Temple and Schur bounds for Mn₂Cu₂ as a centred triangle

Sites 1, 2 are Mn²⁺ (s = 5/2); sites 3, 4 are Cu²⁺ (s = 1/2). H = Σ J Sᵢ·Sⱼ over 6 bonds (model values, cm⁻¹):
J = 30 on 1–4
J = 26 on 1–3
J = 20 on 2–3, 2–4
J = −10 on 3–4
J = 3 on 1–2
Bound E(S), the lowest energy of total spin S, and find the ground state's spin.

Bounds are rounded outwards (lower ones down, upper ones up), and the squared elements w and the terms of Schur's sum are rounded up. Errors and differences come from the printed numbers.

With S(…) summing spins, H is H₀ = 3 S₁·S₂ − 10 S₃·S₄ + 20 S(1,2)·S(3,4) plus V = 6 S₁·S₃ + 10 S₁·S₄. If S(1,2) and S(3,4) have spins a and b, H₀ has Kambe's levels ε = −8.5 a(a+1) − 15 b(b+1) + 10 S(S+1) − 18.75. Piece by piece,
  6 S₁·S(3,4) ≥ −6×1×(5/2 + 1) = −21
  4 S₁·S₄ ≥ −4×(1/2)×(5/2 + 1) = −7
Pairs in several pieces get their full J: 6 + 4 = 10 on 1–4. So V ≥ −21 − 7 = −28.

By Weyl, a sector's nth level is at least its nth ε − 28; ρ is this bound for n = 2. Its first Kambe state has ⟨H⟩ = η ≥ E, where each bond of V adds J × projection factors × the dot product of the groups it joins. V's squared elements w to other states follow from 6j symbols, and only nonzero ones are listed. Temple gives E ≥ η − Σw/(ρ − η) if η < ρ. The Schur complement gives E ≥ L if L < ρ and Σ w/(ε − 28 − L) ≤ η − L.

S = 4, 4 multiplets: (a, b) = (5, 1) at ε = −103.75, (4, 1) at −18.75, (4, 0) at 11.25, (3, 1) at 49.25.
  η = −103.75 + 6×(1/2)×(1/2)×(−6) + 10×(1/2)×(1/2)×(−6) = −127.75, and ρ = −46.75.
  To (4, 1) at −18.75: w = (6 + 10)²×11/36 < 78.23
  To (4, 0) at 11.25: w = (6 − 10)²×55/144 < 6.112
  Temple: E ≥ −127.75 − 84.342/81 ≥ −128.792.
  Schur: L = −128.759 works, as 78.23/82.009 + 6.112/112.009 ≤ 0.954 + 0.0546 = 1.0086 ≤ 1.009.

S = 3, 4 multiplets: (a, b) = (4, 1) at ε = −98.75, (3, 1) at −30.75, (3, 0) at −0.75, (2, 1) at 20.25.
  η = −98.75 + 6×(1/2)×(1/2)×(−5) + 10×(1/2)×(1/2)×(−5) = −118.75, and ρ = −58.75.
  To (3, 1) at −30.75: w = (6 + 10)²×15/28 < 137.15
  To (3, 0) at −0.75: w = (6 − 10)²×5/7 < 11.429
  Temple: E ≥ −118.75 − 148.579/60 ≥ −121.227.
  Schur: L = −121.075 works, as 137.15/62.325 + 11.429/92.325 ≤ 2.20057 + 0.1238 = 2.32437 ≤ 2.325.

S = 2, 4 multiplets: (a, b) = (3, 1) at ε = −90.75, (2, 1) at −39.75, (2, 0) at −9.75, (1, 1) at −5.75.
  η = −90.75 + 6×(1/2)×(1/2)×(−4) + 10×(1/2)×(1/2)×(−4) = −106.75, and ρ = −67.75.
  To (2, 1) at −39.75: w = (6 + 10)²×27/40 = 172.8
  To (2, 0) at −9.75: w = (6 − 10)²×81/80 = 16.2
  Temple: E ≥ −106.75 − 189/39 ≥ −111.597.
  Schur: L = −110.97 works, as 172.8/43.22 + 16.2/73.22 ≤ 3.9982 + 0.2213 = 4.2195 ≤ 4.22.

Diagonalization certifies −128.5271 ≤ E(4) ≤ −128.5270. Errors from that upper end, relative to η − E ≈ −127.75 + 128.527 = 0.777, with Schur and Ritz keeping the lowest Kambe states exactly:
  Weyl: ≥ −131.75 (415%)
  Temple: ≥ −128.792 (34%)
  1 state: ≥ −128.759 (30%), ≤ −127.75 (100%)
  2 states: ≥ −128.538 (1.4%), ≤ −128.489 (4.9%)
  3 states: ≥ −128.5287 (0.22%), ≤ −128.5210 (0.77%)
Second-order perturbation theory, −127.75 − 78.23/85 − 6.112/115 ≈ −128.724, is too low by 25% of η − E.

For other spins Weyl gives E(1) ≥ −107.75 from (2, 1), E(0) ≥ −93.75 from (1, 1), E(5) ≥ −31.75 from (5, 1), and no less for the rest. So S = 4 is lowest, by between −121.075 + 128.527 = 7.452 and −118.75 + 128.5271 = 9.7771 cm⁻¹.